Particular solutions in a notched hexagon

The vertices are A(0, 0), B(6, 2), C(7, 0), D(8, 3), E(1, 3) and F(0, 1), anticlockwise. Enclose the lowest eigenvalues of the continuum −∇² with hard walls.

Bounds are rounded outwards (lower ones down, upper ones up), and the relative error ε is rounded up.

In polar coordinates about a corner, with θ = 0 on the next side and continuous across the polygon, write [ν] = J_ν(1.64r) sin νθ. If ν is a multiple of 180°/angle, this vanishes on both adjacent sides. The sum u of the terms below solves −∇²u = 1.64²u exactly, and is fitted to be small on the walls. Every fit starts from an accurate finite-element estimate of the level.

corner | angle | terms | r, θ at (2, 2) | value there
A | 71.57° | −0.01[2.515] | 2.828, 26.6° | −0.003
B | 261.87° | 0.05[1.375] + 0.07[2.062] + 0.07[2.749] − 0.02[4.124] | 4.000, 243.4° | 0.006
C | 45° | 0.15[4] | 5.385, 86.6° | 0.009
D | 71.57° | 0.12[2.515] | 6.083, 9.5° | 0.009
E | 116.57° | 1.97[1.544] − 0.78[3.088] + 1[4.633] | 1.414, 71.6° | 1.025
F | 153.43° | 0.1[1.173] + 0.1[2.346] − 0.05[3.519] − 0.03[4.693] | 2.236, 116.6° | −0.047

side | u at its midpoint, corner by corner | proved bound on its size along the side
AB | 0.0098 − 0.0072 + 0.0279 − 0.0306 = −0.0001 | 0.018
BC | 0.0010 + 0.0375 − 0.0344 − 0.0100 = −0.0059 | 0.015
CD | −0.0001 + 0.0711 − 0.0560 − 0.0139 = 0.0011 | 0.011
DE | 0.0004 − 0.0063 − 0.0352 + 0.0425 = 0.0014 | 0.011
EF | −0.0026 + 0.0006 + 0.0003 − 0.0006 = −0.0023 | 0.0070
FA | −0.0017 + 0.0124 − 0.0176 + 0.0168 = 0.0099 | 0.014

On the disc of radius 1 about (2, 2), the angular mean of u is 0.999 J₀(1.64r), whose square integrates to 0.999²π×1²(J₀² + J₁²), with J₀ = 0.433 and J₁ = 0.574 at the rim. So ‖u‖ ≥ 1.27. Then ε = (wall maximum)√area/‖u‖ ≤ 0.018√14.5/1.27 ≤ 0.054, and Moler–Payne puts a level between 1.64²/(1 ± ε), in [2.55, 2.85]. It is λ₁, since finite elements prove λ₂ ≥ 4.28. Longer sums, with the wavenumber refitted, give:

terms | relative error ε | lower | upper | time
24 | 0.024 | 2.63 | 2.77 | 0.3 s
32 | 0.0026 | 2.687 | 2.702 | 0.4 s
40 | 0.00051 | 2.6931 | 2.6959 | 0.4 s
48 | 4.2×10⁻⁵ | 2.69438 | 2.69462 | 0.5 s

With one corner left out and all 40 terms placed at the others, ε is 0.036 without E (ν = 1.544), 0.020 without B (ν = 0.687), 0.015 without F (ν = 1.173), 0.0012 without A (ν = 2.515), 0.0011 without C (ν = 4) and 0.00036 without D (ν = 2.515).

Higher levels are enclosed in the same way, and numbered by finite-element bounds on their neighbours.

level | the one before ≤ | the next ≥ | ε, 48 terms | enclosure
2 | 2.70 | 5.77 | 0.00028 | 4.3348 to 4.3373
3 | 4.34 | 6.04 | 0.0056 | 5.878 to 5.945
4 | 5.92 | 7.58 | 0.0047 | 6.126 to 6.185